Three particles of charge −1 and two of charge 1 in a parabolic dot, at coupling 0.3

In the 3D continuum and in oscillator units, H = Σ (pᵢ² + rᵢ²)/2 + 0.3Σ qᵢqⱼ/rᵢⱼ, with each pair counted once, q = −1 for three particles and q = 1 for two, and no exchange symmetry imposed. Bound the lowest energy E.

Final and intermediate bounds are rounded outwards (lower ones down, upper ones up). Gaps come from the printed numbers.

1. Hall and Post's identity. Σ pᵢ² = ((Σ pᵢ)² + Σ (pᵢ − pⱼ)²)/5, and the same holds for positions. A pair has r = rᵢⱼ, −i∇ = (pᵢ − pⱼ)/2 and g = (5/2)qᵢqⱼ times the coupling. H is the centre of mass, at 3/2, plus 2/5 of a sum over pairs of h = −∇² + r²/4 + g/r, with g = 0.75 for three −− pairs, 0.75 for one ++ pair and −0.75 for six +− pairs. Replacing each h by its lowest level bounds E from below. That is an s level, so only s levels count here. At g = 0 the first two are 3/2 and 7/2. In the first, ⟨1/r⟩ = √(2/π), which is between 0.79788 and 0.79789, ⟨r⟩ is twice that, and 1/r has the variance 1 − 2/π < 0.3634.

2. Shared kinetic energy and Bazley. An attraction can take a share t of the kinetic energy, which makes a hydrogen atom at −g²/(4t) and leaves an oscillator scaled by √(1 − t). By Cauchy–Schwarz, a repulsion lifts the lowest level by at least g/⟨r⟩, up to the next s level (Bazley).
g = 0.75: h ≥ 1.5 + min(0.75/(2·0.79789), 2) ≥ 1.96998
g = −0.75: h ≥ 1.5·√0.6 − 0.75²/(4·0.4) ≥ 0.81033
So E ≥ 3/2 + 1.6·1.96998 + 2.4·0.81033 ≥ 6.5967.

3. Temple's inequality. In the ground state at g = 0, h has the mean 3/2 + g√(2/π) and the variance g²(1 − 2/π). If the mean is below the second s level, the lowest is at least mean − variance/(second − mean). A repulsion only raises levels, and for an attraction, Weyl's inequality bounds the second s level by the oscillator's second plus the atom's first.
g = 0.75: the second s level is at least 3.5, and the mean is between 2.09841 and 2.09842, so h ≥ 2.09841 − 0.3634·0.75²/(3.5 − 2.09842) ≥ 1.95256, and step 2's value stays.
g = −0.75: the second s level is at least 3.5·√0.74 − 0.75²/(4·0.26) ≥ 2.469, and the mean is between 0.90158 and 0.90159, so h ≥ 0.90158 − 0.3634·0.75²/(2.469 − 0.90159) ≥ 0.77116, and step 2's value stays.
So Temple's inequality gains nothing here.

4. A squeezed Gaussian. Any state's mean energy bounds E from above. Take the ground state without charges, and multiply the variance of each relative (Jacobi) mode by some u, which makes its energy 0.75(u + 1/u). A pair whose variance is multiplied by s has ⟨1/r⟩ = √(2/π)/√s. A like pair has its group's factor. The variance of a +− pair comes from each particle's offset from its group's centre, with the share (n − 1)/(2n) for a group of n, and the rest from the centres' separation. Take u = 1.03 for the two modes within the negative charges, 0.95 for the mode within the positive charges and 0.83 for the motion of one sign against the other. A +− pair's variance is then multiplied by (1/3)·1.03 + (1/4)·0.95 + (5/12)·0.83 = 139/150.
The relative oscillators give 0.75·(2·(1.03 + 1/1.03) + 0.95 + 1/0.95 + 0.83 + 1/0.83) ≤ 6.02940, and the charges 0.3·√(2/π)·(3/√1.03 + 1/√0.95 − 6/√(139/150)) ≤ −0.53879. So E ≤ 3/2 + 6.02940 − 0.53879 ≤ 6.9907.

Result: 6.5967 ≤ E ≤ 6.9907. The gap is 27.4% of the attraction in the free ground state, 6·0.3·√(2/π) ≈ 1.44. So the charges lower the energy from 15/2.

Second case. H = Σ (pᵢ² + rᵢ²)/2 + 0.4Σ qᵢqⱼ/rᵢⱼ, with each pair counted once, q = −1 for three particles and q = 1 for two, and no exchange symmetry imposed.

1. Hall and Post's identity. H is the centre of mass, at 3/2, plus 2/5 of a sum over pairs of h = −∇² + r²/4 + g/r, with g = 1 for three −− pairs, 1 for one ++ pair and −1 for six +− pairs.

2. Shared kinetic energy and Bazley.
g = 1: h ≥ 1.5 + min(1/(2·0.79789), 2) ≥ 2.1266
g = −1: h ≥ 1.5·√0.5 − 1²/(4·0.5) ≥ 0.5606
So E ≥ 3/2 + 1.6·2.1266 + 2.4·0.5606 = 6.248.

3. Temple's inequality.
g = 1: the second s level is at least 3.5, and the mean is between 2.2978 and 2.2979, so h ≥ 2.2978 − 0.3634·1²/(3.5 − 2.2979) ≥ 1.9954, and step 2's value stays.
g = −1: the second s level is at least 3.5·√0.66 − 1²/(4·0.34) ≥ 2.108, and the mean is between 0.7021 and 0.7022, so h ≥ 0.7021 − 0.3634·1²/(2.108 − 0.7022) ≥ 0.4435, and step 2's value stays.
So Temple's inequality gains nothing here.

4. A squeezed Gaussian. Take u = 1.03 for the two modes within the negative charges, 0.9 for the mode within the positive charges and 0.8 for the motion of one sign against the other. A +− pair's variance is then multiplied by (1/3)·1.03 + (1/4)·0.9 + (5/12)·0.8 = 541/600.
The relative oscillators give 0.75·(2·(1.03 + 1/1.03) + 0.9 + 1/0.9 + 0.8 + 1/0.8) ≤ 6.0472, and the charges 0.4·√(2/π)·(3/√1.03 + 1/√0.9 − 6/√(541/600)) ≤ −0.7368. So E ≤ 3/2 + 6.0472 − 0.7368 ≤ 6.811.

Result: 6.248 ≤ E ≤ 6.811. The gap is 29.5% of the attraction in the free ground state, 6·0.4·√(2/π) ≈ 1.91. So the charges lower the energy from 15/2.

Third case. H = Σ (pᵢ² + rᵢ²)/2 + 0.56Σ qᵢqⱼ/rᵢⱼ, with each pair counted once, q = −1 for three particles and q = 1 for two, and no exchange symmetry imposed.

1. Hall and Post's identity. H is the centre of mass, at 3/2, plus 2/5 of a sum over pairs of h = −∇² + r²/4 + g/r, with g = 1.4 for three −− pairs, 1.4 for one ++ pair and −1.4 for six +− pairs.

2. Shared kinetic energy and Bazley.
g = 1.4: h ≥ 1.5 + min(1.4/(2·0.79789), 2) ≥ 2.3773
g = −1.4: h ≥ 1.5·√0.4 − 1.4²/(4·0.6) ≥ 0.1320
So E ≥ 3/2 + 1.6·2.3773 + 2.4·0.1320 ≥ 5.620.

3. Temple's inequality.
g = 1.4: the second s level is at least 3.5, and the mean is between 2.6170 and 2.6171, so h ≥ 2.6170 − 0.3634·1.4²/(3.5 − 2.6171) ≥ 1.8102, and step 2's value stays.
g = −1.4: the second s level is at least 3.5·√0.55 − 1.4²/(4·0.45) ≥ 1.506, and the mean is between 0.3829 and 0.3830, so h ≥ 0.3829 − 0.3634·1.4²/(1.506 − 0.3830) ≥ −0.2514, and step 2's value stays.
So Temple's inequality gains nothing here.

4. A squeezed Gaussian. Take u = 1.03 for the two modes within the negative charges, 0.9 for the mode within the positive charges and 0.7 for the motion of one sign against the other. A +− pair's variance is then multiplied by (1/3)·1.03 + (1/4)·0.9 + (5/12)·0.7 = 0.86.
The relative oscillators give 0.75·(2·(1.03 + 1/1.03) + 0.9 + 1/0.9 + 0.7 + 1/0.7) ≤ 6.1061, and the charges 0.56·√(2/π)·(3/√1.03 + 1/√0.9 − 6/√0.86) ≤ −1.0991. So E ≤ 3/2 + 6.1061 − 1.0991 = 6.507.

Result: 5.620 ≤ E ≤ 6.507. The gap is 33.1% of the attraction in the free ground state, 6·0.56·√(2/π) ≈ 2.68. So the charges lower the energy from 15/2.